Barta bounds for the 1sσ level of BLi⁷⁺ at R = 0.25

An electron in ℝ³ has H = −½Δ − 5/r_A − 3/r_B in atomic units, with A and B fixed 0.25 apart. With ξ = (r_A+r_B)/0.25 and η = (r_B−r_A)/0.25, 1sσ is f(ξ)g(η), where f has no node and g has no node. We enclose its energy E without any integral.

Bounds are rounded outwards (lower ones down, upper ones up). Gaps come from the printed bounds.

The atomic ψ = exp(−5r_A) has Hψ/ψ = −25/2 − 3/r_B, which has no floor. With both cusps, exp(−5r_A − 3r_B) has Hψ/ψ = −17 − 15cos θ, where AB subtends θ at the electron, so −32 ≤ E ≤ −2.

For E = −32p², 2r_Ar_B(H−E) acts on fg as the sum of
X = −(ξ²−1)∂² − 2ξ∂ + p²(ξ²−1) − 2ξ and Y = −(1−η²)∂² + 2η∂ + p²(1−η²) − 0.5η.
X's lowest eigenvalue α and Y's lowest β grow with p and cancel at 1sσ, so α + β ≥ 0 at some p proves E ≥ −32p². By Barta's inequality they lie within the ranges of Xf/f and Yg/g for positive trial functions.

From below, take p = 0.87, t = (ξ−1)/(ξ+1) in [0,1), and f = (ξ+1)^(0.15) e^(−0.87ξ)h(t). Then Xf/f has the term (1.74×1.15 − 2)ξ ≥ 0.001, and the rest is −0.411 − 0.0225t − [t(1−t)²h″ + (1 − 5.18t + 0.7t²)h′]/h. Put h = exp(∫v dt) with v = 0.005. That makes the rest
−0.416 + 0.0034t − 0.0035t² − (3×10⁻⁵)t³,
whose turning and end values are −0.4160 at t = 0, −0.4152 at 0.49 and −0.4161 at 1. Adding the ξ term's 0.001, α ≥ −0.416.
Put g = exp(∫v dη) with v = 0.271 + 0.231η. Then Yg/g = 0.7569 − 0.5η − 0.7569η² − (1−η²)(0.3044 + 0.1252η + 0.0534η²) + 2η(0.271 + 0.231η)
= 0.4525 − 0.0832η − 0.0438η² + 0.1252η³ + 0.0534η⁴,
whose turning and end values are 0.4200 at η = −1, 0.4721 at −0.41, 0.4188 at 0.51 and 0.5040 at 1. So β ≥ 0.418, α + β ≥ 0.002, and E ≥ −32(0.87)² ≥ −24.23. Here and below, coefficients are shown rounded, but each step and value uses the exact ones.

From above, take p = 0.85, and f = (ξ+1)^(0.17) e^(−0.85ξ)h(t). Then Xf/f has the term (1.7×1.17 − 2)ξ ≤ −0.011, and the rest is −0.459 − 0.029t − [t(1−t)²h″ + (1 − 5.06t + 0.66t²)h′]/h. Put h = exp(∫v dt) with v = 0.01. That makes the rest
−0.469 + 0.022t − 0.006t² − 0.0001t³,
which runs from −0.469 at t = 0 to −0.454 at 1. Adding the ξ term's −0.011, α ≤ −0.46.
Put g = exp(∫v dη) with v = 0.28 + 0.19η. Then Yg/g = 0.723 − 0.5η − 0.723η² − (1−η²)(0.268 + 0.106η + 0.036η²) + 2η(0.28 + 0.19η)
= 0.454 − 0.046η − 0.110η² + 0.106η³ + 0.036η⁴,
whose turning and end values are 0.320 at η = −1, 0.458 at −0.17, 0.413 at 0.69 and 0.440 at 1. So β ≤ 0.46, α + β ≤ 0, and E ≤ −32(0.85)² ≤ −23.12.

At p = 0.87, α's floor −0.416 becomes −0.433 without the coefficient 0.005. At p = 0.87, β's floor 0.418 becomes −0.04 without the coefficient 0.271 and −0.05 without the coefficient 0.231. Without (ξ+1)^(0.15), Xf/f would fall like −0.26ξ and give no bound.

Tuning p and the polynomials in the two exponents, of the listed degrees in t and η, gives these bounds on E. It starts from a fit to the finite-difference results below. The slack is how far the floors lie under α and β at the true p.
degrees | lower | upper | gap/(−E) | slack under α, β | time
0, 0 | −45.0 | −19.5 | 107% | 0.02, 0.9 | 2 ms
0, 1 | −32.1 | −21.7 | 44% | 0.02, 0.4 | 30 ms
1, 2 | −24.17 | −23.46 | 3.0% | 0.0005, 0.03 | 60 ms
1, 3 | −23.846 | −23.764 | 0.34% | 0.0005, 0.002 | 40 ms
2, 4 | −23.821 | −23.797 | 0.10% | 2×10⁻⁵, 0.0009 | 50 ms
3, 6 | −23.80917 | −23.80862 | 0.0023% | 1×10⁻⁶, 2×10⁻⁵ | 60 ms
4, 8 | −23.808891 | −23.808880 | 4.6×10⁻⁵% | <10⁻⁶, <10⁻⁶ | 80 ms

Finite differences, uncertified, give E ≈ −23.8089 and α = −β ≈ −0.4393. At degree 2, the best Yg/g touches its floor at −1.00 (weight 0.19) and 0.52 (weight 0.81), the weights being the Lagrange multipliers of the search for the highest floor. As a distribution these have ⟨η⟩ = 0.23 and ⟨η²⟩ = 0.41, against the true 0.19 and 0.37.